Three lower bounds compared for a particle on the 3-sphere

(a) A particle on the unit 3-sphere has H = −∇² + V with V = 4 cos²θ − (1/4) cos⁴θ (ħ²/2m = 1), where θ is the angle from a pole. E₀ is its lowest energy. Bound E₀ by a solvable potential, by a factorization and by Temple's inequality.
(b) As in (a), with V = 4 cos²θ − 2 cos⁴θ.

Bounds are rounded outwards (lower ones down, upper ones up), and energy variances are rounded up. Gaps, percentages and ratios of misses come from the rounded numbers as printed.

(a) The ground state has no node, so work among functions of θ alone. Here ∇²ψ = ψ″ + 2ψ′ cot θ, with weight sin²θ. With c = cos θ ∈ [−1, 1], V = 4c² − c⁴/4.

Without V, level n is n(n + 2). Since
  V = 4c² − c⁴/4 = c²(4 − c²/4) ≥ 0
min–max gives E₀ ≥ 0.

For real W(θ), integrating ‖ψ′ + Wψ‖² by parts gives H = A†A + U, with A = d/dθ + W and U = V + div W − W², where div W = W′ + 2W cot θ. As A†A ≥ 0, E₀ ≥ inf U, and a number lies under U if the difference can be written with no negative term. With W = ac sin θ, U = (a² − 1/4)c⁴ + (−a² + 4a + 4)c² − a, and inf U is largest near a = −0.860. For W = −(17c/20) sin θ,
  div W = 17/20 − 17c²/5 and W² = 289c²/400 − 289c⁴/400
  U = 189c⁴/400 − 49c²/400 + 17/20
  U − 21/25 = 189c⁴/400 − 49c²/400 + 1/100 = (189/400)(c² − 7/54)² + 89/43200 ≥ 0
so E₀ ≥ 21/25 = 0.84.

Let E₁ be the next level in this sector. Without V, level n is n(n + 2). Since
  V = 4c² − c⁴/4 = c²(4 − c²/4) ≥ 0
min–max gives E₁ ≥ 3. If E₁ ≥ ρ, then (H − E₀)(H − ρ) ≥ 0, so a state of mean energy η < ρ and variance σ² gives Temple's bounds η − σ²/(ρ − η) ≤ E₀ ≤ η.

For ψ = 1 − 2c²/5, (H − 1)ψ = c⁶/10 − 37c⁴/20 + 6c²/5 − 1/5. Averaging over the normalized measure, ⟨cⁿ⁺²⟩/⟨cⁿ⟩ = (n + 1)/(n + 4) and odd moments vanish, so ⟨c²⟩ = 1/4, ⟨c⁴⟩ = 1/8, ⟨c⁶⟩ = 5/64, ⟨c⁸⟩ = 7/128, ⟨c¹⁰⟩ = 21/512 and ⟨c¹²⟩ = 33/1024. Then
  ‖ψ‖² = ⟨4c⁴/25 − 4c²/5 + 1⟩ = 1/50 − 1/5 + 1 = 41/50
  (ψ, (H − 1)ψ) = ⟨−c⁸/25 + 21c⁶/25 − 233c⁴/100 + 32c²/25 − 1/5⟩ = −7/3200 + 21/320 − 233/800 + 8/25 − 1/5 = −69/640
  ‖(H − 1)ψ‖² = ⟨c¹²/100 − 37c¹⁰/100 + 293c⁸/80 − 112c⁶/25 + 109c⁴/50 − 12c²/25 + 1/25⟩ = 33/102400 − 777/51200 + 2051/10240 − 7/20 + 109/400 − 3/25 + 1/25 = 2861/102400
so η = 1 + (−69/640)/(41/50) = 2279/2624 and σ² = (2861/102400)/(41/50) − (345/2624)² < 0.0168. Thus E₀ ≥ 2279/2624 − 0.0168/(3 − 2279/2624) > 0.8606.

So 0.8606 ≤ E₀ ≤ 0.8686, a gap of 0.92% of the zero-point energy. Numerically (uncertified) E₀ ≈ 0.86772. On the same scale the lower bounds 0.0000, 0.8400 and 0.8606 miss it by 100%, 3.2% and 0.82%, and the upper by 0.10%. Here Temple's inequality comes 0.02772/0.00712 ≈ 3.9 times closer than the factorization.

(b) With c = cos θ ∈ [−1, 1], V = 4c² − 2c⁴.

Without V, level n is n(n + 2). Since
  V = 4c² − 2c⁴ = c²(4 − 2c²) ≥ 0
min–max gives E₀ ≥ 0.

With W = (bc³ + ac) sin θ, U = b²c⁸ + (2ab − b²)c⁶ + (a² − 2ab + 6b − 2)c⁴ + (−a² + 4a − 3b + 4)c² − a, and inf U is largest near a = −0.703 and b = 0.268. For W = (4c³/15 − 7c/10) sin θ,
  div W = 8c⁴/5 − 18c²/5 + 7/10 and W² = −16c⁸/225 + 4c⁶/9 − 259c⁴/300 + 49c²/100
  U = 16c⁸/225 − 4c⁶/9 + 139c⁴/300 − 9c²/100 + 7/10
  U − 25/36 = (c² − 1/8)²(1 − c²)(16/45 − 16c²/225) + c²/180 ≥ 0
so E₀ ≥ 25/36 > 0.6944.

Without V, level n is n(n + 2). Since
  V = 4c² − 2c⁴ = c²(4 − 2c²) ≥ 0
min–max gives E₁ ≥ 3.

For ψ = 1 − c²/4, (H − 1)ψ = c⁶/2 − 3c⁴ + 9c²/4 − 1/2. Averaging over the normalized measure, ⟨cⁿ⁺²⟩/⟨cⁿ⟩ = (n + 1)/(n + 4) and odd moments vanish, so ⟨c²⟩ = 1/4, ⟨c⁴⟩ = 1/8, ⟨c⁶⟩ = 5/64, ⟨c⁸⟩ = 7/128, ⟨c¹⁰⟩ = 21/512 and ⟨c¹²⟩ = 33/1024. Then
  ‖ψ‖² = ⟨c⁴/16 − c²/2 + 1⟩ = 1/128 − 1/8 + 1 = 113/128
  (ψ, (H − 1)ψ) = ⟨−c⁸/8 + 5c⁶/4 − 57c⁴/16 + 19c²/8 − 1/2⟩ = −7/1024 + 25/256 − 57/128 + 19/32 − 1/2 = −267/1024
  ‖(H − 1)ψ‖² = ⟨c¹²/4 − 3c¹⁰ + 45c⁸/4 − 14c⁶ + 129c⁴/16 − 9c²/4 + 1/4⟩ = 33/4096 − 63/512 + 315/512 − 35/32 + 129/128 − 9/16 + 1/4 = 417/4096
so η = 1 + (−267/1024)/(113/128) = 637/904 and σ² = (417/4096)/(113/128) − (267/904)² < 0.0281. Thus E₀ ≥ 637/904 − 0.0281/(3 − 637/904) > 0.6924.

So 0.6944 ≤ E₀ ≤ 0.7047, a gap of 1.5% of the zero-point energy. Numerically (uncertified) E₀ ≈ 0.70323. On the same scale the lower bounds 0.0000, 0.6944 and 0.6924 miss it by 100%, 1.3% and 1.5%, and the upper by 0.21%. Here the factorization comes 0.01083/0.00883 ≈ 1.2 times closer than Temple's inequality.